Effective mass along ∇z from the ground state's density, in a tetragonal lattice with space group P4̄2c

In the infinite continuum, H = −∇² + (∇²√ρ)/√ρ has ground state √ρ, where

ρ = 1 − 0.1 C₁ − 0.3 C₂ − 0.4 C₃
C₁ = cos x + cos y
C₂ = cos x sin z − cos y sin z
C₃ = sin x sin y sin 2z

The coordinates are the phases of the reciprocal basis vectors, in which ∇² = ∂x² + ∂y² + 0.75∂z². For small k along ∇z the lowest band is φ|k|². Bound φ = m/m*, which is also a mean-field condensate's superfluid fraction at this density.

Bounds are rounded outwards (lower ones down, upper ones up). Percentages come from the printed numbers.

For periodic u, the state √ρ exp(iκ(z + u)) has energy κ²J, where J = ⟨ρ|∇(z + u)|²⟩ is a mean over the cell. The best u is exact to order κ², so φ = min J/0.75. Subdividing the cell proves 0.39 ≤ ρ ≤ 1.61, so φ ≥ 0.39. By Cauchy–Schwarz, any conserved current also gives a lower bound. A uniform one gives φ ≥ 1/⟨1/ρ⟩ ≥ 0.91, and straight streamlines (Leggett) the mean of each line's harmonic mean, φ ≥ 0.92. At fixed z, ρ averages to 1, so no u(z) improves on φ ≤ 1.

Any u has a residual r = ∇·ρ∇(z + u), and correcting it would lower J by exactly ⟨r (−∇·ρ∇)⁻¹ r⟩. Replacing ρ there by its extremes puts the minimum between J − R/0.39 and J − R/1.61, where R = ⟨r (−∇²)⁻¹ r⟩. These twelve waves are needed, with −∇²f = tf:

wave | t | mean square
f₁ = cos x cos z − cos y cos z | 1.75 | 1/2
f₂ = sin x sin y cos 2z | 5 | 1/8
f₃ = sin 2z | 3 | 1/2
f₄ = cos 2x cos z − cos 2y cos z | 4.75 | 1/2
f₅ = cos x cos y sin 2z | 5 | 1/8
f₆ = sin 2x sin y sin z − sin x sin 2y sin z | 5.75 | 1/4
f₇ = cos 2x sin 2z + cos 2y sin 2z | 7 | 1/2
f₈ = sin 2x sin y cos 2z + sin x sin 2y cos 2z | 8 | 1/4
f₉ = sin 2x sin y sin 3z − sin x sin 2y sin 3z | 11.75 | 1/4
f₁₀ = sin 4z | 12 | 1/2
f₁₁ = cos 2x sin 4z + cos 2y sin 4z | 16 | 1/2
f₁₂ = cos 2x cos 2y sin 4z | 20 | 1/8

∇z·∇C₁ = 0, ∇z·∇C₂ = 0.75 f₁ and ∇z·∇C₃ = 1.5 f₂. So u = 0 has r = −0.225 f₁ − 0.6 f₂ and R = 0.225²×(1/2)/1.75 + 0.6²×(1/8)/5 ≈ 0.02346, giving 0.919 ≤ φ ≤ 0.981, which gains nothing from below. Next vary u in f₁ and f₂.

−∇·(C₁∇f₁) = (11/8) f₄
−∇·(C₂∇f₁) = (3/4) f₃ − (5/2) f₅ + (7/8) f₇
−∇·(C₃∇f₁) = (5/16) f₆ + (17/16) f₉
−∇·(C₁∇f₂) = 3 f₈
−∇·(C₂∇f₂) = −(9/8) f₆ + (15/8) f₉
−∇·(C₃∇f₂) = (3/4) f₁₀ − f₁₁ + (5/4) f₁₂

With coefficients c₁ and c₂, J = 0.75 + 0.225 c₁ + 0.15 c₂ + 0.875 c₁² + 0.625 c₂². Near its minimum, u = −0.13 f₁ − 0.12 f₂ has J ≈ 0.72654 and
r = 0.0025 f₁ − 0.02925 f₃ − 0.017875 f₄ + 0.0975 f₅ + 0.02425 f₆ − 0.034125 f₇ − 0.036 f₈ − 0.12275 f₉ − 0.036 f₁₀ + 0.048 f₁₁ − 0.06 f₁₂.
Then R ≈ 0.00103 (its largest parts being 31% from f₉, 23% from f₅ and 14% from f₃), so 0.9651 ≤ φ ≤ 0.9679. The best u has the symmetry of ∇z·∇ρ, and all such waves up to a cutoff give:

symmetrized waves in u | J/0.75 ≤ | φ ≥ | φ ≤ | width/(1 − φ) | time
8 with t ≤ 5 | 0.9682 | 0.9659 | 0.9677 | 5.5% | 1 ms
20 with t ≤ 10.75 | 0.9680 | 0.9662 | 0.9676 | 4.3% | 1 ms
44 with t ≤ 17 | 0.96725 | 0.96708 | 0.96721 | 0.40% | 1 ms
98 with t ≤ 29 | 0.967185 | 0.967167 | 0.967181 | 0.043% | 6 ms
217 with t ≤ 51.75 | 0.96717692 | 0.96717587 | 0.96717667 | 0.0024% | 7 ms

So 1.03393726 ≤ m*/m ≤ 1.03393812. Second order in ρ − 1 gives 1 − 0.02346/0.75, which is provably too high, by about 4.7% of 1 − φ. Along ∇x, φ lies in [0.9771, 0.9772], so that direction is lighter.

Changing the modulation gives:

ρ | second order | certified φ
1 − 0.05 C₁ − 0.15 C₂ − 0.2 C₃ | 0.9922 | [0.9920, 0.9921]
1 − 0.3 C₂ − 0.4 C₃ | 0.9687 | [0.9672, 0.9673]
1 − 0.1 C₁ − 0.4 C₃ | 0.9880 | [0.9877, 0.9878]
1 − 0.1 C₁ − 0.3 C₂ | 0.9807 | [0.9799, 0.9800]